Magnetization steps of spins 1 on a sawtooth ring of 3 triangles

All 6 sites have spin s = 1. H = Σ J Sᵢ·Sⱼ over 9 bonds:
J = 1 on 1–2, 1–3, 1–5, 1–6, 2–3, 3–4, 3–5, 4–5, 5–6
Bound the lowest energy E(S) of each total spin. With M the total Sᶻ, which M are provably the ground state's in H − hM?

Bounds on E(S) are rounded outwards (lower ones down, upper ones up), and the largest ε is rounded up. Gaps, steps and percentages come from the printed numbers.

The polarized state has E(6) = 9×1 = 9. A magnon Σ uᵢS⁻ᵢ lowers this by ε if εuᵢ = Σⱼ J sⱼ(uᵢ − uⱼ). Here Σⱼ J sⱼ is 4 on {1,3,5} and 2 on {2,4,6}, which leads to ε(ε − 4)(ε² − 7ε + 9)² = 0. The largest ε is the top root of ε² − 7ε + 9, just under 5.3028 (2-fold). With each spin split into 2s spins 1/2, magnons are bosons whose hard cores and SᶻSᶻ repulsion (J > 0) only raise the energy, so E(6 − k) ≥ 9 − 5.3028k, and ε is the saturation field.

For S = 3, split H − 2M into solvable pieces, whose minima add up to a lower bound. S(A) sums the spins on the sites A. M′ is a piece's own M:
  0.5 S(1,2,3)² − M′ is least at spin 0: 0.5×0 − 1×0 = 0; likewise S(1,5,6)² and S(3,4,5)²
The pieces' fields total 2×1 = 2 on 1, 3, 5; 1 on 2, 4, 6. The field missing on single spins costs at most 3×1×1 = 3. Subtract the squares' s(s+1) terms, 9. The sum is −3 − 9 = −12, so at M = S, E(S) ≥ −12 + 2S.

A moment bound minimizes ⟨H⟩ requiring only ⟨O†O⟩ ≥ 0 for spin polynomials O of a given degree (at degree 3, scalars and vectors on connected sites), and that S² acts as S(S+1) in the moments used. From degree 2 it also uses two facts about a sector's lowest state: ⟨[H, Sᵢ·Sⱼ×Sₖ]⟩ = 0, and ⟨[O, [H, O]]⟩ ≥ 0 for O = Σ c Sᵢ·Sⱼ. At S = 3 the sizes are 4 (<0.1 s), 30 (<0.1 s) and 100 (0.1 s) moments. Certified bounds on E(S), with the pieces retuned for each S:
S | multiplets | magnons ≥ | pieces ≥ | degree 1 ≥ | degree 2 ≥ | degree 3 ≥ | trial ≤
5 | 5 | 3.697 | 3.000 | 0.144 | 3.657 | 3.697 | 3.698
4 | 15 | −1.606 | −2.000 | −3.707 | −0.653 | −0.573 | −0.553
3 | 29 | −6.909 | −6.000 | −6.492 | −3.925 | −3.808 | −3.772
2 | 40 | −12.212 | −8.000 | −8.205 | −6.100 | −5.929 | −5.789
1 | 36 | −17.514 | −9.000 | −8.907 | −7.145 | −6.922 | −6.775
0 | 15 | −22.817 | −9.000 | −9.001 | −7.135 | −7.017 | −7.016

Relative to the spectrum's width, about 9 + 7.016 = 16.016, the worst gaps to the trial energies are 98.7% for magnons (at S = 0), 14% for pieces (at S = 3), 22% for degree 1 (at S = 5), 2.3% for degree 2 (at S = 1) and 0.92% for degree 3 (at S = 1).

M = S is lowest wherever its trial energy − hS is below the lower bound − hS′ of every other spin S′. That proves these steps below saturation:
  M = 0 between h = 0 and −6.922 + 7.016 = 0.094
  M = 1 between h = −6.775 + 7.017 = 0.242 and −5.929 + 6.775 = 0.846
  M = 2 between h = −5.789 + 6.922 = 1.133 and −3.808 + 5.789 = 1.981
  M = 3 between h = −3.772 + 5.929 = 2.157 and −0.573 + 3.772 = 3.199
  M = 4 between h = −0.553 + 3.808 = 3.255 and 3.697 + 0.553 = 4.25
  M = 5 between h = 3.698 + 0.573 = 4.271 and 9 − 3.698 = 5.302
The widest of these, at 1/2 of the full M, spans 20% of the saturation field.